Forces and potentials from energy bounds for ¹A₁, ³B₂ and ¹B₂ in He₄⁶⁺ (pair of crossed bonds 3R/2 apart, R = 1.25 bohr)

Two electrons move in the continuum around fixed nuclei: the bonds He(1)–He(2) and He(3)–He(4) have length R and are perpendicular to each other and to the line between their midpoints, which are 3R/2 apart, where R = 1.25. In atomic units Ĥ = h₁ + h₂ + 1/r₁₂, with h = −∇²/2 − 2/r_He(1) − 2/r_He(2) − 2/r_He(3) − 2/r_He(4). Energies omit the nuclear repulsion, 2·4/1.25 + 4·4/2.0729 ≈ 14.119. The point group is D2d, with He(1) at (0.44, −0.44, −0.94), He(2) at (−0.44, 0.44, −0.94), He(3) at (0.44, 0.44, 0.94) and He(4) at (−0.44, −0.44, 0.94). In each of the sectors ¹A₁ (totally symmetric), ³B₂ (transforming like z) and ¹B₂, the levels are E₀ ≤ E₁ ≤ …, with each multiplet counted once. What does an enclosure of E₀ prove about the exact state?

Bounds are rounded outwards (lower ones and ρ down, upper ones up), and the factor 2λ + 2c − s is rounded up. Relative widths come from the printed numbers.

Certified lower bounds on the levels of h include −6.219 (1a₁), −5.716 (1b₂), −4.699 (1e), −3.535 (2a₁) and −2.754 (2b₂). Their sums bound the levels of Ĥ, as the repulsion is positive. Bazley's projection, 1/r₁₂ ≥ (Q r₁₂ Q)⁻¹ with Q spanned by the pairs of 21 orbitals, restores part of it:

sector | some low configurations without repulsion | Bazley's E₀ ≥ | Bazley's E₁ ≥
¹A₁ | (1a₁)² −12.438, (1b₂)² −11.432, 1a₁ 2a₁ −9.754 | −11.682 | −10.618
³B₂ | 1a₁ 1b₂ −11.935, 1b₂ 2a₁ −9.251, 1a₁ 2b₂ −8.973 | −11.400 | −8.739
¹B₂ | 1a₁ 1b₂ −11.935, (1e)² −9.398, 1b₂ 2a₁ −9.251 | −10.921 | −8.739

A normalized ψ of K correlated Gaussians has λ = ⟨Ĥ⟩ and r = (Ĥ − λ)ψ. Even with half its kinetic energy, h is certified to stay above −8.9. So with T the electrons' kinetic energy and any s > 0, Ĥ + c ≥ (T + s)/2 for c = 17.8 + s/2. Given ρ ≤ E₁ and μ ≥ ⟨r|(Ĥ + c)⁻¹|r⟩, the weighted Temple inequality bounds λ − E₀ by ε = μ(ρ + c)/(ρ − λ). Where Bazley's bound on E₀ is closer, ε is the distance to that. The part χ of ψ orthogonal to the exact state lies above ρ and has ⟨χ|Ĥ − E₀|χ⟩ ≤ ε, so ‖χ‖² ≤ b = ε/(ρ − λ) and ⟨χ|T|χ⟩ ≤ τ = 2ε + (2λ + 2c − s)b. By hydrogen's inequality ⟨χ|1/r|χ⟩ ≤ ‖χ‖‖∇χ‖, its 1/r₁₂ is at most √(bτ), and its Σ1/r over both electrons twice that. For an operator A ≥ 0, √⟨A⟩ obeys the triangle inequality, so the exact mean lies between the two values (√⟨ψ|A|ψ⟩ ± √⟨χ|A|χ⟩)², once the larger is divided by 1 − b. Each step is rounded outwards, with μ covering the rounding of λ, and each ± has one more unit in its last digit for the rounding of the root before it.

¹A₁ has ρ = −10.618, s = 2 and c = 18.8. Some smaller bases give:

K | λ | μ | ε | b | τ | √(T in ψ) ± √τ | exact T
16 | −11.6577 | 0.00497 | 0.0243 | 0.0234 | 0.337 | 1.876 ± 0.582 | [1.6, 6.2]
32 | −11.65952 | 0.000620 | 0.00488 | 0.00469 | 0.0675 | 1.877 ± 0.261 | [2.6, 4.6]
64 | −11.659713 | 7.79×10⁻⁵ | 0.000612 | 0.000588 | 0.00846 | 1.8774 ± 0.0921 | [3.18, 3.89]

At K = 128 (82 s), λ = −11.6597366 and μ = 1.08×10⁻⁵. Rounding up, ε = 0.0000849, b = 0.0000849/1.0417366 = 8.15×10⁻⁵, τ = 2·0.0000849 + 12.29·8.15×10⁻⁵ = 0.00118 and √(bτ) = 0.000311.

A | mean in ψ | its root ± √(bound in χ) | exact mean | relative width
T | 3.52456 | 1.8774 ± 0.0345 | [3.39, 3.66] | 7.7%
1/r₁₂ | 0.68233 | 0.8260 ± 0.0178 | [0.653, 0.713] | 8.8%
Σ1/r_He(1) | 1.98333 | 1.4083 ± 0.0251 | [1.91, 2.06] | 7.6%

³B₂ has ρ = −8.739, s = 5 and c = 20.3. Some smaller bases give:

K | λ | μ | ε | b | τ | √(T in ψ) ± √τ | exact T
16 | −11.39408 | 0.00113 | 0.00493 | 0.00186 | 0.0338 | 2.080 ± 0.185 | [3.5, 5.2]
32 | −11.394503 | 0.000157 | 0.000684 | 0.000258 | 0.00468 | 2.0802 ± 0.0686 | [4.04, 4.62]
64 | −11.3945643 | 1.92×10⁻⁵ | 0.0000836 | 3.15×10⁻⁵ | 0.000572 | 2.0802 ± 0.0241 | [4.22, 4.43]

At K = 128 (82 s), λ = −11.3945710 and μ = 2.96×10⁻⁶. Rounding up, ε = 0.0000129, b = 0.0000129/2.6555710 = 4.86×10⁻⁶, τ = 2·0.0000129 + 12.82·4.86×10⁻⁶ = 8.82×10⁻⁵ and √(bτ) = 2.08×10⁻⁵.

A | mean in ψ | its root ± √(bound in χ) | exact mean | relative width
T | 4.327156 | 2.08018 ± 0.00941 | [4.288, 4.367] | 1.8%
1/r₁₂ | 0.529548 | 0.72770 ± 0.00458 | [0.522, 0.537] | 2.8%
Σ1/r_He(1) | 2.031409 | 1.42528 ± 0.00646 | [2.013, 2.050] | 1.8%

¹B₂ has ρ = −8.739, s = 5 and c = 20.3. Some smaller bases give:

K | λ | μ | ε | b | τ | √(T in ψ) ± √τ | exact T
16 | −10.8443 | 0.00497 | 0.0273 | 0.0130 | 0.236 | 1.999 ± 0.487 | [2.2, 6.3]
32 | −10.84633 | 0.000662 | 0.00364 | 0.00173 | 0.0314 | 2.000 ± 0.179 | [3.3, 4.8]
64 | −10.846567 | 7.97×10⁻⁵ | 0.000438 | 0.000208 | 0.00377 | 1.9998 ± 0.0616 | [3.75, 4.26]

At K = 128 (78 s), λ = −10.8465956 and μ = 1.07×10⁻⁵. Rounding up, ε = 0.0000587, b = 0.0000587/2.1075956 = 2.79×10⁻⁵, τ = 2·0.0000587 + 13.91·2.79×10⁻⁵ = 0.000506 and √(bτ) = 0.000119.

A | mean in ψ | its root ± √(bound in χ) | exact mean | relative width
T | 3.99938 | 1.9998 ± 0.0226 | [3.90, 4.10] | 5.0%
1/r₁₂ | 0.99758 | 0.9988 ± 0.0111 | [0.975, 1.020] | 4.5%
Σ1/r_He(1) | 1.98044 | 1.4073 ± 0.0156 | [1.936, 2.025] | 4.5%

The total energy E is E₀ ∈ [λ − ε, λ] plus the centres' own [14.1186, 14.1187]. The virial theorem gives the force on a uniform stretch, −R dE/dR = E + ⟨T⟩:

state | E | E + ⟨T⟩ | dE/dR | the frame tends to
¹A₁ | [2.4587, 2.4590] | [5.8487, 6.1190] | [−4.90, −4.67] | expand
³B₂ | [2.7240, 2.7242] | [7.0120, 7.0912] | [−5.673, −5.609] | expand
¹B₂ | [3.2719, 3.2722] | [7.1719, 7.3722] | [−5.90, −5.73] | expand

The exact means are ordered (with overlapping ones in braces) as follows.
T: ¹A₁ < ¹B₂ < ³B₂
1/r₁₂: ³B₂ < ¹A₁ < ¹B₂
Σ1/r_He(1): {¹A₁, ¹B₂, ³B₂}